Ground-state phase diagram of the hard-core lattice gas on the square-octagon lattice

The infinite square-octagon lattice consists of the integer points (x, y) with exactly one coordinate divisible by 3, with metric R² = x² + y². Each site has an occupation n = 0 or 1, and H = Σ V nᵢnⱼ − Σ μ nᵢ, counting each pair once, with couplings labelled by symmetry class. No two particles may form a pair of class 1, 2 or 3.

class | R² | example | pairs per site
1 | 1 | (1,0) to (2,0) | 1/2
2 | 2 | (1,0) to (0,1) | 1
3 | 4 | (−1,0) to (1,0) | 1/2
4 | 5 | (2,0) to (0,1) | 2
5 | 8 | (2,0) to (0,2) | 1

Bound the ground-state energy per site, E₀, for all real V₄, V₅ and μ.

With spatial averages θ = ⟨n⟩ and P = ⟨nᵢnⱼ⟩, the energy per site is E = −μθ + 2V₄P₄ + V₅P₅. An inequality that holds in every state of a small cluster can be averaged over all the cluster's symmetry images. That makes it a linear constraint on these moments in any configuration, periodic or not. Below, a, b, c, … are the values on a cluster's sites, in order, and brackets give the classes of their pairs.

On the triangle a (1,0), b (2,0), c (0,2) [ab excluded; ac in class 4; bc in 5], the integer N = a+b−c has ⟨N⟩ = θ and ⟨N²⟩ = 3θ − 2P₄ − 2P₅, so N(N−1) ≥ 0 gives L₁ = θ − P₄ − P₅ ≥ 0.
On the square a (0,−1), b (−1,0), c (1,0), d (0,1) [all pairs excluded], only one particle fits, so L₂ = 1 − 4θ ≥ 0.
On a (0,−1), b (−2,0), c (1,0), d (0,1) [ac, ad, cd excluded; ab, bd in 4; bc in a further class 6, with R² = 9], N = a−b+c+d has ⟨N⟩ = 2θ and ⟨N²⟩ = 4θ − 4P₄ − 2P₆, so N(N−1) ≥ 0 gives θ − 2P₄ − P₆ ≥ 0. On a (−1,0), b (1,0), c (2,0), d (0,2) [ab, bc excluded; ad, bd in 4; cd in 5; ac in 6], N = a+b+c−d has ⟨N⟩ = 2θ and ⟨N²⟩ = 4θ − 4P₄ − 2P₅ + 2P₆, so N(N−1) ≥ 0 gives θ − 2P₄ − P₅ + P₆ ≥ 0. Adding these two cancels P₆ and leaves L₃ = 2θ − 4P₄ − P₅ ≥ 0.
On a (0,−1), b (−1,0), c (1,0), d (2,0), e (0,1), f (0,2) [ab, ac, ae, bc, be, cd, ce, ef excluded; ad, bf in 4; df in 5], L₄ = ⟨ad(1−f) + f(1−a)(1−c)(1−d) + (1−a)(1−b)(1−c)(1−e)(1−f)⟩ = 1 − 4θ + 2P₄ − P₅ ≥ 0.

These, with the obvious P₄ ≥ 0 and P₅ ≥ 0, enclose a polytope with 5 vertices. As E is linear, its least value at a vertex bounds E₀ from below.

vertex | k with Lₖ = 0 | θ | P₄ | P₅ | E
I | 2, 4 | 1/4 | 0 | 0 | −μ/4
II | 1, 3 | 0 | 0 | 0 | 0
III | 2, 3 | 1/4 | 1/8 | 0 | (V₄ − μ)/4
IV | 1, 2, 3, 4 | 1/4 | 1/12 | 1/6 | (2V₄ + 2V₅ − 3μ)/12
V | 1, 4 | 1/5 | 0 | 1/5 | (V₅ − μ)/5

Periodic structures realize these:
I: particles only where y ≡ 2 mod 3 (4-site cell).
II: the empty lattice.
III: particles only at (1,0), (0,2), with periods (3,3), (3,−3) (8-site cell).
IV: particles only at (0,1), (1,3), (0,5), with periods (3,0), (0,9) (12-site cell).
V: particles only at (4,0), (0,1), (2,3), (0,5), with periods (6,−3), (3,6) (20-site cell).

As all 5 are realized, the bound is always exact. A realized vertex is a ground state wherever no adjacent vertex (in brackets) is lower:
I: μ ≥ 0 (II), V₄ ≥ 0 (III), V₄ + V₅ ≥ 0 (IV), 4V₅ + μ ≥ 0 (V).
II: μ ≤ 0 (I), V₄ ≥ μ (III), 2V₄ + 2V₅ ≥ 3μ (IV), V₅ ≥ μ (V).
III: V₄ ≤ 0 (I), μ ≥ V₄ (II), 2V₅ ≥ V₄ (IV).
IV: V₄ + V₅ ≤ 0 (I), 3μ ≥ 2V₄ + 2V₅ (II), V₄ ≥ 2V₅ (III), 2V₅ + 3μ ≥ 10V₄ (V).
V: 4V₅ + μ ≤ 0 (I), μ ≥ V₅ (II), 10V₄ ≥ 2V₅ + 3μ (IV).

The last table starts from the box in which each moment has its own range, and admits the Lₖ by cluster size. It counts the region's vertices and those that a structure realizes. The searches whose results were kept took 0.2 s, with candidate clusters and inequalities already listed.

inequalities | vertices | realized | relative volume
none | 8 | 1 | 640
up to 3 sites | 4 | 1 | 107
up to 4 sites | 5 | 4 | 1.11
up to 6 sites | 5 | 5 | 1.00